Is Seidl's plan optimal for three particles with a Lorentzian repulsion?

On a continuous line, the unit cells from x = 0 to 6 have constant densities ρ = A 0.1, B 0.45, C 0.95, D 0.95, E 0.45, F 0.1. Pairs at distance d repel with w = 4/(d² + 4). V is the least mean repulsion of any plan, a joint distribution of the 3 positions with density ρ.

Bounds on V are rounded outwards (lower ones down, upper ones up), and percentages come from the printed numbers. Numbers after “at least” are rounded down, and those after “within” up.

With ∫xρ = 9 and ∫x²ρ = 31.00, the mean d² of a pair is at most (31.00 − 81/3) = 4.00, which would need a fixed centre of mass. As w is falling and convex in d², V ≥ 1.500.

The running totals of ρ are 0.1, 0.55, 1.5, 2.45, 2.9, 3. Seidl's plan puts particles where they reach t, t + 1 and t + 2, for t uniform in (0, 1), moving linearly through
t | positions | repulsion, at the unrounded positions
0 | 0, 2.47, 3.53 | 1.422
0.1 | 1, 2.58, 3.63 | 1.765
0.45 | 1.78, 2.95, 4 | 1.976
0.5 | 1.89, 3, 4.11 | 1.976
0.55 | 2, 3.05, 4.22 | 1.976
0.9 | 2.37, 3.42, 5 | 1.765
1 | 2.47, 3.53, 6 | 1.422
Integrating over t gives V ≤ 1.821226. The plan would be optimal if w were convex in d, but w is concave below d ≈ 1.15. The tangent at d = 2 stays under w down to 0, and using it on that stretch makes w convex and gives V ≥ 1.754580. The two differ because neighbours come within 1.06.

A plan on cell centres becomes a continuous one, with the same distances, when all particles slide together across their cells. This one gives V ≤ 1.881:
probability | cells | d | repulsion, rounded
0.05 | ACD | 2, 3, 1 | 0.500 + 0.308 + 0.800 = 1.608
0.05 | ACE | 2, 4, 2 | 0.500 + 0.200 + 0.500 = 1.200
0.4 | BDD | 2, 2, 0 | 0.500 + 0.500 + 1.000 = 2.000
0.05 | BDF | 2, 4, 2 | 0.500 + 0.200 + 0.500 = 1.200
0.4 | CCE | 0, 2, 2 | 1.000 + 0.500 + 0.500 = 2.000
0.05 | CDF | 1, 3, 2 | 0.800 + 0.308 + 0.500 = 1.608

For a lower bound, take any plan and round each coordinate up or down at random, independently and without bias, to a mesh of spacing h. That adds a variance of h²/6 on average, so if w″ ≤ κ the repulsion rises by at most κh²/6 for each pair, or κh²/2 in all. Here w″ peaks at d² = 4, and κ = 0.125 suffices. Whatever the plan, each cell's weight goes equally to its ends, giving node occupations m. So for any potential u on the nodes, the rounded plan costs at least the mesh bound, Σmu + min(repulsion − Σu), minimized over all their configurations. For h = 1, with an optimal u rounded:
x = 0, 1, 2, 3, 4, 5, 6: m = 0.05, 0.275, 0.7, 0.95, 0.7, 0.275, 0.05; u = 0, 0.3, 0.792, 0.9, 0.792, 0.3, 0
Rounded down, Σmu is 2.1288 and the minimum is −0.3844, with particles at 0, 3 and 4.

Finer meshes, with upper bounds from sliding plans across cells of side h (the best of which stands for V in gap/V), give
h | nodes | mesh bound | κh²/2, rounded up | V ≥ | V ≤ | gap/V | time
1 | 7 | 1.744 | 0.063 | 1.681 | 1.881 | 11% | 0.01 s
1/2 | 13 | 1.802 | 0.016 | 1.786 | 1.828 | 2.3% | 0.01 s
1/4 | 25 | 1.8090 | 0.0040 | 1.8050 | 1.8158 | 0.60% | 0.02 s
1/8 | 49 | 1.81096 | 0.00098 | 1.80998 | 1.81275 | 0.15% | 0.05 s
1/16 | 97 | 1.81148 | 0.00025 | 1.81123 | 1.81190 | 0.037% | 0.1 s
1/32 | 193 | 1.811597 | 0.000062 | 1.811535 | 1.811700 | 0.0091% | 0.7 s

In the finest mesh plan, particles can coincide, and the centre of mass has variance 0.15, against 0.23 in Seidl's. A particle's mean distance to its nearest neighbour, by its cell, is (uncertified)
cell | A | B | C | D | E | F
Seidl's plan | 2.03 | 1.32 | 1.05 | 1.05 | 1.32 | 2.03
mesh plan | 2.18 | 1.58 | 0.77 | 0.77 | 1.58 | 2.18

The best of these bounds are 1.811535 ≤ V ≤ 1.811700, so Seidl's plan is too high by at least 0.52%. Changing the range in w = s/(d² + s), and taking the better of the mesh h = 1/16 and the bounds from Seidl's plan:
s | V ≥ | V ≤ | Seidl's plan | which is
0.25 | 0.3333 | 0.3334 | 0.3334 | optimal, as the tangent at d = 0.5 leaves w unchanged at all its distances
1 | 0.9393 | 0.9394 | 0.9394 | optimal, as the tangent at d = 1 leaves w unchanged at all its distances
9 | 2.2416 | 2.2421 | 2.2788 | too high by at least 1.6%
36 | 2.7306 | 2.7309 | 2.7585 | too high by at least 1.0%